Anticommuting sets for a compass model in a field on an infinite decorated chain of three sites per cell

Each site has a spin ½ with Pauli matrices X, Y, Z, and a string is a product of these. H is the sum of h over all shifts of the site numbers by multiples of 3. Enclose the ground-state energy per cell, e₀, for
  (a) h = −Y₁Y₂ − 3Z₁Z₃ − X₁X₅ − X₂X₄ − 2X₁ − 2X₂ − 2X₃
  (b) h = 3Y₁Y₂ + 2X₁X₃ + 4Z₁Z₅ + 4X₂X₄ − X₁ − X₂ − 2X₃
  (c) h = Z₁Z₂ − 2X₁X₃ − 3X₁X₅ + Y₂Y₄ − Y₁ − Y₂ − Y₃

Bounds are rounded outwards (lower ones down, upper ones up). Percentages come from the rounded numbers as printed.

(a) Giving each term its own lowest eigenvalue, e₀ ≥ −12. After averaging the state over shifts, a string and its shifts have the same mean. These terms anticommute:
  Y₁Y₂ with Z₁Z₃, X₁X₅, X₂X₄, X₁, X₂
  Z₁Z₃ with X₁X₅, X₁, X₃
  X₁X₅ with Y₄Y₅
  X₂X₄ with Y₄Y₅, Z₄Z₆
A sum Σ aP of mutually anticommuting strings squares to Σ a², so it is at least −√(Σ a²). Splitting the terms into such groups,
  −2X₁ − Y₁Y₂ − 3Z₁Z₃ ≥ −√(4 + 1 + 9) = −√14
  −2X₂ − 2X₃ − X₂X₄ − X₁X₅ ≥ −6 (term by term)
and e₀ ≥ −6 − √14 ≥ −9.7417.

Putting a = ⟨P⟩ gives Σ⟨P⟩² ≤ 1 on any such set. These inequalities can be added with weights, even where the sets overlap. The weighted sets
  2 × {Y₁Y₂, X₂}
  2 × {Y₁Y₂, Z₁Z₃, X₁}
  2 × {Z₁Z₃, X₃}
  1 × {Y₁Y₂, Z₁Z₃, X₁X₅}
  1 × {X₂X₄, Y₄Y₅, Z₄Z₆}
add up to 6⟨Y₁Y₂⟩² + 6⟨Z₁Z₃⟩² + ⟨X₁X₅⟩² + ⟨X₂X₄⟩² + 2⟨X₁⟩² + 2⟨X₂⟩² + 2⟨X₃⟩² ≤ 8. By Cauchy–Schwarz, with each squared coupling divided by its coefficient in that sum,
  ⟨h⟩² ≤ 8·(1/6 + 9/6 + 1 + 1 + 4/2 + 4/2 + 4/2) = 232/3,
so e₀ ≥ −8.7940.

For an upper bound, take the state (unnormalized, with Z = 1 on ↑), repeated every three sites:
  5|↑↑↑⟩ + 3|↑↑↓⟩ + 6|↑↓↑⟩ + 4|↑↓↓⟩ + 4|↓↑↑⟩ + 6|↓↑↓⟩ + 3|↓↓↑⟩ + 5|↓↓↓⟩ on sites 1, 2 and 3, with ⟨X₁⟩ = 38/43, ⟨X₂⟩ = 42/43, ⟨X₃⟩ = 39/43, ⟨Y₁Y₂⟩ = 9/43, ⟨Z₁Z₃⟩ = 18/43
A term's mean is the product of its parts' means in the blocks. This gives ⟨h⟩ = −9/43 − 3·(18/43) − (38/43)·(42/43) − (42/43)·(38/43) − 2·(38/43) − 2·(42/43) − 2·(39/43) ≤ −8.7263.

Hence −8.7940 ≤ e₀ ≤ −8.7263, a gap of 0.78% of the trial energy's depth below the spectrum's mean (at 0). A ring of 12 sites gives −8.767 (uncertified).

(b) Term by term, e₀ ≥ −17. These terms anticommute:
  Y₁Y₂ with X₁X₃, Z₁Z₅, X₂X₄, X₁, X₂
  X₁X₃ with Z₁Z₅
  Z₁Z₅ with X₁, Y₄Y₅, X₅X₇, X₅
  X₂X₄ with Y₄Y₅, Z₄Z₈
Grouping the terms,
  4Z₁Z₅ + 3Y₄Y₅ + 4X₅X₇ ≥ −√(16 + 9 + 16) = −√41
  −X₁ − X₂ − 2X₃ + 2X₁X₃ ≥ −6 (term by term)
and e₀ ≥ −6 − √41 ≥ −12.4032.

The weighted sets
  5 × {X₃}
  6 × {Y₁Y₂, X₁X₃, Z₁Z₅}
  3 × {Y₁Y₂, Z₁Z₅, X₁}
  3 × {Z₁Z₅, Y₄Y₅, X₅}
  12 × {Z₁Z₅, Y₄Y₅, X₅X₇}
add up to 24⟨Y₁Y₂⟩² + 6⟨X₁X₃⟩² + 24⟨Z₁Z₅⟩² + 12⟨X₂X₄⟩² + 3⟨X₁⟩² + 3⟨X₂⟩² + 5⟨X₃⟩² ≤ 29. By Cauchy–Schwarz,
  ⟨h⟩² ≤ 29·(9/24 + 4/6 + 16/24 + 16/12 + 1/3 + 1/3 + 4/5) = 15689/120,
so e₀ ≥ −11.4343.

For an upper bound, start from the uniform mixture with X₂ = X₃ = 1, X₂X₄ = −1, repeated every three sites. With c = cos θ and s = sin θ, U = exp(iθG/2) has U†PU = cP + i·sPG if P anticommutes with G. Apply U, with all its repeats, in turn for
  G = Z₁Y₅, c₁ = 12/13, s₁ = −5/13
  G = Y₁Z₂, c₂ = 24/25, s₂ = 7/25
Only products of the fixed strings have nonzero means in the starting state, so ⟨Y₁Y₂⟩ = −c₁s₂ = −84/325, ⟨X₁X₃⟩ = ⟨X₁⟩ = −c₁c₂ = −288/325, ⟨Z₁Z₅⟩ = s₁c₂ = −24/65, ⟨X₂X₄⟩ = −c₁²c₂² = −82944/105625, ⟨X₂⟩ = c₁c₂ = 288/325, ⟨X₃⟩ = 1. This gives ⟨h⟩ = 3·(−84/325) + 2·(−288/325) + 4·(−24/65) + 4·(−82944/105625) + 288/325 − 288/325 − 2 ≤ −9.1656.

Hence −11.4343 ≤ e₀ ≤ −9.1656, a gap of 25% of the trial energy's depth below the spectrum's mean (at 0). A ring of 12 sites gives −9.289.

(c) Term by term, e₀ ≥ −10. These terms anticommute:
  Z₁Z₂ with X₁X₃, X₁X₅, Y₂Y₄, Y₁, Y₂
  X₁X₃ with Y₁, Y₃
  X₁X₅ with Y₁, Z₄Z₅, Y₅Y₇, Y₅
  Y₂Y₄ with Z₄Z₅, X₄X₆, X₄X₈
Grouping the terms,
  −2X₁X₃ − Y₃ ≥ −√(4 + 1) = −√5
  −3X₁X₅ + Z₄Z₅ − Y₅ ≥ −√(9 + 1 + 1) = −√11
  −Y₁ + Y₂Y₄ ≥ −2 (term by term)
and e₀ ≥ −2 − √5 − √11 ≥ −7.5527.

The weighted sets
  2 × {Z₁Z₂, X₁X₃, Y₁}
  3 × {X₁X₃, Y₃}
  1 × {Z₁Z₂, X₁X₅, Y₁}
  3 × {X₁X₅, Z₄Z₅, Y₅}
  3 × {X₁X₅, Z₄Z₅, Y₅Y₇}
add up to 9⟨Z₁Z₂⟩² + 5⟨X₁X₃⟩² + 7⟨X₁X₅⟩² + 3⟨Y₂Y₄⟩² + 3⟨Y₁⟩² + 3⟨Y₂⟩² + 3⟨Y₃⟩² ≤ 12. By Cauchy–Schwarz,
  ⟨h⟩² ≤ 12·(1/9 + 4/5 + 9/7 + 1/3 + 1/3 + 1/3 + 1/3) = 4448/105,
so e₀ ≥ −6.5087.

For an upper bound, take the state, repeated every three sites:
  (3 − i)|↑↑↑⟩ + (2 − 5i)|↑↑↓⟩ + (2 − 4i)|↑↓↑⟩ + 7|↑↓↓⟩ + (2 − 6i)|↓↑↑⟩ + (6 − i)|↓↑↓⟩ + 7|↓↓↑⟩ + (2 − i)|↓↓↓⟩ on sites 1, 3 and 5, with ⟨Y₁⟩ = 66/239, ⟨Z₁⟩ = −23/239, ⟨Y₃⟩ = 126/239, ⟨Y₅⟩ = 84/239, ⟨Z₅⟩ = −1/239, ⟨X₁X₃⟩ = 200/239, ⟨X₁X₅⟩ = 220/239
This gives ⟨h⟩ = (−23/239)·(−1/239) − 2·(200/239) − 3·(220/239) + (84/239)·(66/239) − 66/239 − 84/239 − 126/239 ≤ −5.4924.

Hence −6.5087 ≤ e₀ ≤ −5.4924, a gap of 19% of the trial energy's depth below the spectrum's mean (at 0). A ring of 12 sites gives −5.666.